Anticommuting sets for a multi-spin Ising model in a transverse field on two triangles that share a side

Each site has a spin ½ with Pauli matrices X, Y, Z, and a string is a product of these. Enclose the lowest eigenvalue E₀ of
  (a) H = Z₁Z₂Z₃ + Z₂Z₃Z₄ − X₁ − 2X₂ − 2X₃ − X₄
  (b) H = −3Z₁Z₂Z₃ − 3Z₂Z₃Z₄ − 2X₁ − 2X₂ − 2X₃ − 2X₄
  (c) H = Z₁Z₂Z₃ + Z₂Z₃Z₄ − 3X₁ − 4X₂ − 4X₃ − 3X₄

Bounds are rounded outwards (lower ones down, upper ones up). Percentages come from the rounded numbers as printed.

(a) Giving each term its own lowest eigenvalue, E₀ ≥ −8. These terms anticommute:
  Z₁Z₂Z₃ with X₁, X₂, X₃
  Z₂Z₃Z₄ with X₂, X₃, X₄
A sum Σ aP of mutually anticommuting strings squares to Σ a², so it is at least −√(Σ a²). Splitting the terms into such groups,
  −2X₂ + Z₁Z₂Z₃ ≥ −√(4 + 1) = −√5
  −2X₃ + Z₂Z₃Z₄ ≥ −√(4 + 1) = −√5
  −X₁ − X₄ ≥ −2 (term by term)
and E₀ ≥ −2 − 2√5 ≥ −6.4722.

Putting a = ⟨P⟩ gives Σ⟨P⟩² ≤ 1 on any such set. These inequalities can be added with weights, even where the sets overlap. The weighted sets
  1 × {Z₁Z₂Z₃, X₁}
  2 × {Z₁Z₂Z₃, X₂}
  2 × {Z₂Z₃Z₄, X₃}
  1 × {Z₂Z₃Z₄, X₄}
add up to 3⟨Z₁Z₂Z₃⟩² + 3⟨Z₂Z₃Z₄⟩² + ⟨X₁⟩² + 2⟨X₂⟩² + 2⟨X₃⟩² + ⟨X₄⟩² ≤ 6. By Cauchy–Schwarz, with each squared coupling divided by its coefficient in that sum,
  ⟨H⟩² ≤ 6·(1/3 + 1/3 + 1 + 4/2 + 4/2 + 1) = 40,
so E₀ ≥ −2√10 ≥ −6.3246.

For an upper bound, start from the state with X₁ = X₂ = X₃ = X₄ = 1. With c = cos θ and s = sin θ, U = exp(iθG/2) has U†PU = cP + i·sPG if P anticommutes with G. Apply U in turn for
  G = Z₂Z₃Y₄, c₁ = 40/41, s₁ = −9/41
  G = Y₁Z₂Z₃, c₂ = 40/41, s₂ = −9/41
Only products of the fixed strings have nonzero means in the starting state, so ⟨Z₁Z₂Z₃⟩ = s₂ = −9/41, ⟨Z₂Z₃Z₄⟩ = s₁ = −9/41, ⟨X₁⟩ = c₂ = 40/41, ⟨X₂⟩ = ⟨X₃⟩ = c₁c₂ = 1600/1681, ⟨X₄⟩ = c₁ = 40/41. This gives ⟨H⟩ = −9/41 − 9/41 − 40/41 − 2·(1600/1681) − 2·(1600/1681) − 40/41 ≤ −6.1975.

Hence −6.3246 ≤ E₀ ≤ −6.1975, a gap of 2.1% of the trial energy's depth below the spectrum's mean (at 0). Numerically (uncertified) E₀ ≈ −6.2056, so the lower bound has 94% of the slack. In the numerical ground state the sets have Σ⟨P⟩² ≈ 0.99, 0.96, 0.96, 0.99. Equality in the bound would need, among other things, ⟨Z₁Z₂Z₃⟩ ≈ −0.32 and ⟨Z₂Z₃Z₄⟩ ≈ −0.32, where that state has −0.21 and −0.21.

(b) Term by term, E₀ ≥ −14. Grouping the terms,
  −2X₃ − 3Z₁Z₂Z₃ ≥ −√(4 + 9) = −√13
  −2X₄ − 3Z₂Z₃Z₄ ≥ −√(4 + 9) = −√13
  −2X₁ − 2X₂ ≥ −4 (term by term)
and E₀ ≥ −4 − 2√13 ≥ −11.2112.

The weighted sets
  1 × {Z₁Z₂Z₃, X₁}
  1 × {Z₁Z₂Z₃, X₂}
  1 × {Z₂Z₃Z₄, X₃}
  1 × {Z₂Z₃Z₄, X₄}
add up to 2⟨Z₁Z₂Z₃⟩² + 2⟨Z₂Z₃Z₄⟩² + ⟨X₁⟩² + ⟨X₂⟩² + ⟨X₃⟩² + ⟨X₄⟩² ≤ 4. By Cauchy–Schwarz,
  ⟨H⟩² ≤ 4·(9/2 + 9/2 + 4 + 4 + 4 + 4) = 100,
so E₀ ≥ −10.

For an upper bound, start from the state with X₁ = X₂ = X₃ = X₄ = 1. Apply U in turn for
  G = Z₂Z₃Y₄, c₁ = 15/17, s₁ = 8/17
  G = Y₁Z₂Z₃, c₂ = 15/17, s₂ = 8/17
Then ⟨Z₁Z₂Z₃⟩ = s₂ = 8/17, ⟨Z₂Z₃Z₄⟩ = s₁ = 8/17, ⟨X₁⟩ = c₂ = 15/17, ⟨X₂⟩ = ⟨X₃⟩ = c₁c₂ = 225/289, ⟨X₄⟩ = c₁ = 15/17. This gives ⟨H⟩ = −3·(8/17) − 3·(8/17) − 2·(15/17) − 2·(225/289) − 2·(225/289) − 2·(15/17) = −2736/289 ≤ −9.4671.

Hence −10 ≤ E₀ ≤ −9.4671, a gap of 5.6% of the trial energy's depth below the spectrum's mean (at 0). Numerically E₀ ≈ −9.5440, so the lower bound has 86% of the slack. In the ground state the sets have Σ⟨P⟩² ≈ 0.97, 0.86, 0.86, 0.97. Equality in the bound would need, among other things, ⟨Z₁Z₂Z₃⟩ ≈ 0.60, ⟨Z₂Z₃Z₄⟩ ≈ 0.60 and ⟨X₂⟩ ≈ 0.80, where that state has 0.52, 0.52 and 0.77.

(c) Term by term, E₀ ≥ −16. Grouping the terms,
  −4X₂ + Z₁Z₂Z₃ ≥ −√(16 + 1) = −√17
  −4X₃ + Z₂Z₃Z₄ ≥ −√(16 + 1) = −√17
  −3X₁ − 3X₄ ≥ −6 (term by term)
and E₀ ≥ −6 − 2√17 ≥ −14.2463.

The weighted sets
  3 × {Z₁Z₂Z₃, X₁}
  4 × {Z₁Z₂Z₃, X₂}
  4 × {Z₂Z₃Z₄, X₃}
  3 × {Z₂Z₃Z₄, X₄}
add up to 7⟨Z₁Z₂Z₃⟩² + 7⟨Z₂Z₃Z₄⟩² + 3⟨X₁⟩² + 4⟨X₂⟩² + 4⟨X₃⟩² + 3⟨X₄⟩² ≤ 14. By Cauchy–Schwarz,
  ⟨H⟩² ≤ 14·(1/7 + 1/7 + 9/3 + 16/4 + 16/4 + 9/3) = 200,
so E₀ ≥ −10√2 ≥ −14.1422.

For an upper bound, take the state with X₁ = X₂ = X₃ = X₄ = 1. Only products of the fixed strings have nonzero means, so ⟨Z₁Z₂Z₃⟩ = ⟨Z₂Z₃Z₄⟩ = 0. This gives ⟨H⟩ = −3 − 4 − 4 − 3 = −14.

Hence −14.1422 ≤ E₀ ≤ −14, a gap of 1.0% of the trial energy's depth below the spectrum's mean (at 0). Numerically E₀ ≈ −14.0912, so the upper bound has 64% of the slack. In the ground state the sets have Σ⟨P⟩² ≈ 1.00, 0.99, 0.99, 1.00. Equality in the bound would need, among other things, ⟨Z₁Z₂Z₃⟩ ≈ −0.14 and ⟨Z₂Z₃Z₄⟩ ≈ −0.14, where that state has −0.09 and −0.09.